Ground-state bootstrap of three planar rotors with chiral coupling

The angles φⱼ have period 2π, and nⱼ = −i ∂/∂φⱼ has no cut-off. H = n₁² + 2n₂² + n₃² + V, with
  V = −cos φ₁ − cos φ₂ − cos φ₃ + 2 sin(φ₁ − φ₃) + 2 sin(φ₁ − φ₂) + 2 sin(φ₂ − φ₃).
Bound the ground energy E₀ on both sides.

Bounds, including derived ones, are rounded outwards (lower ones down, upper ones up). Gaps and growth factors come from the printed numbers.

The ground state is invariant under (φ₁, φ₂, φ₃) → (−φ₃, −φ₂, −φ₁). For an angle θ, write i[H, θ] = 2κm with [θ, m] = i, and V′ = i[m, V]. The stationarity of m sin tθ is the recursion 2κt⟨m cos tθ m⟩ = ⟨V′ sin tθ⟩ − ½κt³⟨cos tθ⟩. For instance, at t = 1:
  θ = φ₁: κ = 1, m = n₁, V′ = sin φ₁ + 2 cos(φ₁ − φ₃) + 2 cos(φ₁ − φ₂)
    ⟨m cos θ m⟩ = 0.25 − 0.25⟨cos φ₁⟩ + 0.5⟨sin φ₂⟩ + 0.5⟨sin φ₃⟩ − 0.25⟨cos 2φ₁⟩ + 0.5⟨sin(2φ₁ − φ₃)⟩ + 0.5⟨sin(2φ₁ − φ₂)⟩
  θ = φ₁ − φ₃: κ = 2, m = 0.5n₁ − 0.5n₃, V′ = 0.5 sin φ₁ − 0.5 sin φ₃ + 2 cos(φ₁ − φ₃) + cos(φ₁ − φ₂) + cos(φ₂ − φ₃)
    ⟨m cos θ m⟩ = (⟨cos φ₁⟩ + ⟨cos φ₃⟩ − 4⟨cos(φ₁ − φ₃)⟩ + 2⟨sin(φ₁ − φ₂)⟩ + 2⟨sin(φ₂ − φ₃)⟩ − ⟨cos(2φ₁ − φ₃)⟩ − ⟨cos(φ₁ − 2φ₃)⟩ + 4⟨sin(2φ₁ − 2φ₃)⟩ + 2⟨sin(2φ₁ − φ₂ − φ₃)⟩ + 2⟨sin(φ₁ + φ₂ − 2φ₃)⟩)/16
  θ = φ₁ − φ₂: κ = 3, m = (n₁ − 2n₂)/3, V′ = (sin φ₁ − 2 sin φ₂ + 2 cos(φ₁ − φ₃) + 6 cos(φ₁ − φ₂) − 4 cos(φ₂ − φ₃))/3
    ⟨m cos θ m⟩ = (2⟨cos φ₁⟩ + ⟨cos φ₂⟩ − 4⟨sin(φ₁ − φ₃)⟩ − 9⟨cos(φ₁ − φ₂)⟩ − 2⟨sin(φ₂ − φ₃)⟩ − ⟨cos(2φ₁ − φ₂)⟩ − 2⟨cos(φ₁ − 2φ₂)⟩ + 2⟨sin(2φ₁ − φ₂ − φ₃)⟩ + 6⟨sin(2φ₁ − 2φ₂)⟩ − 4⟨sin(φ₁ − 2φ₂ + φ₃)⟩)/36

For a real periodic F, H is the local energy ε = (H exp F)/exp F plus a positive form in the operators ∂ⱼ − ∂ⱼF. Take
  F = 0.2 cos φ₁ + 0.3 cos φ₂ + 0.2 cos φ₃ − 0.5 sin(φ₁ − φ₃) − 0.3 sin(φ₁ − φ₂) − 0.3 sin(φ₂ − φ₃)
  ∂₁F = −0.2 sin φ₁ − 0.5 cos(φ₁ − φ₃) − 0.3 cos(φ₁ − φ₂)
  ∂₂F = −0.3 sin φ₂ + 0.3 cos(φ₁ − φ₂) − 0.3 cos(φ₂ − φ₃)
  ∂₃F = −0.2 sin φ₃ + 0.5 cos(φ₁ − φ₃) + 0.3 cos(φ₂ − φ₃)
  ε = −0.65 − 0.8 cos φ₁ + 0.28 sin φ₁ − 0.4 cos φ₂ − 0.8 cos φ₃ − 0.28 sin φ₃ + 0.02 cos 2φ₁ + 0.18 cos(φ₁ − φ₃) + sin(φ₁ − φ₃) − 0.15 cos(φ₁ − φ₂) + 1.1 sin(φ₁ − φ₂) + 0.09 cos 2φ₂ − 0.15 cos(φ₂ − φ₃) + 1.1 sin(φ₂ − φ₃) + 0.02 cos 2φ₃ − 0.1 sin(2φ₁ − φ₃) − 0.06 sin(2φ₁ − φ₂) − 0.1 sin(φ₁ − 2φ₃) − 0.18 sin(φ₁ − 2φ₂) − 0.18 sin(2φ₂ − φ₃) − 0.06 sin(φ₂ − 2φ₃) − 0.25 cos(2φ₁ − 2φ₃) − 0.15 cos(2φ₁ − φ₂ − φ₃) − 0.135 cos(2φ₁ − 2φ₂) − 0.15 cos(φ₁ + φ₂ − 2φ₃) + 0.18 cos(φ₁ − 2φ₂ + φ₃) − 0.135 cos(2φ₂ − 2φ₃)
A sum of squares proves ε ≥ −4.3, so E₀ ≥ −4.3.

At level L, an operator O combines products of up to L of V's exponentials, and of up to L − 1 with one nⱼ. Every state has ⟨O†O⟩ ≥ 0, and the ground state is stationary and has ⟨O†[H, O]⟩ ≥ 0 too. The least and greatest ⟨H⟩ that they allow bound E₀, by exactly checked semidefinite duals. The gap is from the lower bound to the best trial energy, relative to the energy gained from V, −E₀ ≈ 3.17.

L | operators | lower, from ⟨O†O⟩ alone | lower | upper | gap | seconds
1 | 16 | −3.65 | −3.53 | none | 0.11 | 0.1
2 | 94 | −3.208 | −3.1777 | −1.67 | 0.0022 | 38

Trial states give E₀ ≤ −2.91 (a product state) and E₀ ≤ −3.1706 (all |nⱼ| ≤ 9). With constraints left out at level 2:

restriction | lower | distance from the best trial energy grows by
no exponential multiplies an nⱼ | −3.259 | ×12
⟨O†[H, O]⟩ ≥ 0 only at level 1, stationarity kept | −3.204 | ×4.7
no new operator uses φ₁ or φ₃ | −3.198 | ×3.9

The constraints bound other means too. The last two columns are uncertified.

mean of | certified at level 2, with ⟨H⟩ ≤ the trial energy | an optimum of ⟨O†O⟩ ≥ 0 at level 1 | product state
sin(φ₁ − φ₂) | [−0.495, −0.478] | −0.50 | −0.44
sin(φ₁ − φ₃) | [−0.699, −0.684] | −0.70 | −0.64
cos φ₁ | [0.4808, 0.4901] | 0.48 | 0.53
cos φ₂ | [0.654, 0.683] | 0.68 | 0.72

O = cos φ₁ + 0.7 sin φ₁ + 0.4 sin φ₂ − cos φ₃ + 0.7 sin φ₃ has zero mean, ⟨O[H, O]⟩ ≤ 2.152 and ⟨O²⟩ ≥ 1.656, so E₁ − E₀ ≤ 1.300 (diagonalization gives 1.119). Second-order perturbation theory gives −3.583, which is provably too low. The harmonic approximation min V + ½Σω, with min V ≈ −7.324 and ω ≈ 1.31, 3.49, 4.38, gives −2.734, which is provably too high.